Masses 1, 4 and 10 with charges 2, 2 and 1 in a 2D trap, at coupling 0.2

In the 2D continuum (ħ = 1), with no exchange symmetry imposed,
H = p₁²/2 + p₂²/8 + p₃²/20 + r₁² + r₂² + r₃²/2 + 0.8/r₁₂ + 0.4/r₁₃ + 0.4/r₂₃.
Bound the lowest energy E.

Final and intermediate bounds are rounded outwards (lower ones down, upper ones up), with their coefficients rounded in the safe direction. Gaps come from the printed bounds.

1. No repulsion. Dropping the positive repulsion leaves independent oscillators, so E ≥ (√2 + √2/2 + √10/10) ≥ 2.437.

2. Tangents. By convexity in r², g/r ≥ 3g/(2d) − gr²/(2d³):
d = 1.2: 0.8/r₁₂ ≥ 1 − 0.463r₁₂²/2
d = 1.2: 0.4/r₁₃ ≥ 0.5 − 0.232r₁₃²/2
d = 1.1: 0.4/r₂₃ ≥ 0.5454 − 0.301r₂₃²/2
The potential is then at least 2.0454 + Σ Kᵢⱼrᵢ·rⱼ/2, with K = [1.305, 0.463, 0.232; 0.463, 1.236, 0.301; 0.232, 0.301, 0.467].

3. A sum of squares. For symmetric B and the mass matrix M, Σ ‖(∇ⱼ + (Br)ⱼ)ψ‖²/(2mⱼ) ≥ 0 says that the kinetic energy plus r·BM⁻¹Br/2 is at least Σ Bᵢᵢ/mᵢ. B = [1.12, 0.28, 0.16; 0.28, 2.12, 0.35; 0.16, 0.35, 1.98] leaves
K − BM⁻¹B = [0.02844, −0.0046, −0.00338; −0.0046, 0.02175, 0.0014; −0.00338, 0.0014, 0.018735],
which is diagonally dominant, hence nonnegative. Dropping it, E ≥ 2.0454 + (1.12 + 2.12/4 + 1.98/10) ≥ 3.893.

4. A Gaussian trial state. In exp(−r·Cr/20), ⟨pᵢ²⟩ = Cᵢᵢ/10, and each Cartesian component has the covariance 5C⁻¹. A component of rᵢⱼ has the variance σ² = 5(C⁻¹ᵢᵢ + C⁻¹ⱼⱼ − 2C⁻¹ᵢⱼ), and ⟨1/rᵢⱼ⟩ = √(π/2)/σ. Take C = [11, 3, 2; 3, 19, 5; 2, 5, 16], whose leading minors are 11, 200, 2909, with C⁻¹ = [279, −38, −23; −38, 172, −49; −23, −49, 200]/2909.
Kinetic energy: 0.05(11 + 19/4 + 16/10) = 0.8675
Trap: 5(2·279 + 2·172 + 200)/2909 ≤ 1.8942
Repulsion: √(290.9π)·(0.8/√527 + 0.4/√525 + 0.4/√470) ≤ 2.1391
So E ≤ 0.8675 + 1.8942 + 2.1391 ≤ 4.901.

Result: 3.893 ≤ E ≤ 4.901. The gap is 40.9% of the trial energy's rise above step 1, 2.464.

Second case. With no exchange symmetry imposed,
H = p₁²/2 + p₂²/8 + p₃²/20 + r₁² + r₂² + r₃²/2 + 2/r₁₂ + 1/r₁₃ + 1/r₂₃.

1. No repulsion. As in the last case.

2. Tangents. By convexity in r², g/r ≥ 3g/(2d) − gr²/(2d³):
d = 1.5: 2/r₁₂ ≥ 2 − 0.593r₁₂²/2
d = 1.5: 1/r₁₃ ≥ 1 − 0.297r₁₃²/2
d = 1.4: 1/r₂₃ ≥ 1.0714 − 0.365r₂₃²/2
The potential is then at least 4.0714 + Σ Kᵢⱼrᵢ·rⱼ/2, with K = [1.11, 0.593, 0.297; 0.593, 1.042, 0.365; 0.297, 0.365, 0.338].

3. A sum of squares. B = [1.03, 0.39, 0.21; 0.39, 1.86, 0.46; 0.21, 0.46, 1.53] leaves
K − BM⁻¹B = [0.006665, 0.00029, 0.00372; 0.00029, 0.00384, −0.00118; 0.00372, −0.00118, 0.00691],
which is diagonally dominant, hence nonnegative. Dropping it, E ≥ 4.0714 + (1.03 + 1.86/4 + 1.53/10) ≥ 5.719.

4. A Gaussian trial state. Take C = [9, 5, 3; 5, 16, 5; 3, 5, 12], whose leading minors are 9, 119, 1209, with C⁻¹ = [167, −45, −23; −45, 99, −30; −23, −30, 119]/1209.
Kinetic energy: 0.05(9 + 16/4 + 12/10) = 0.71
Trap: 5(2·167 + 2·99 + 119)/1209 ≤ 2.6924
Repulsion: √(120.9π)·(2/√356 + 1/√332 + 1/√278) ≤ 4.3043
So E ≤ 0.71 + 2.6924 + 4.3043 ≤ 7.707.

Result: 5.719 ≤ E ≤ 7.707. The gap is 37.7% of the trial energy's rise above step 1, 5.27.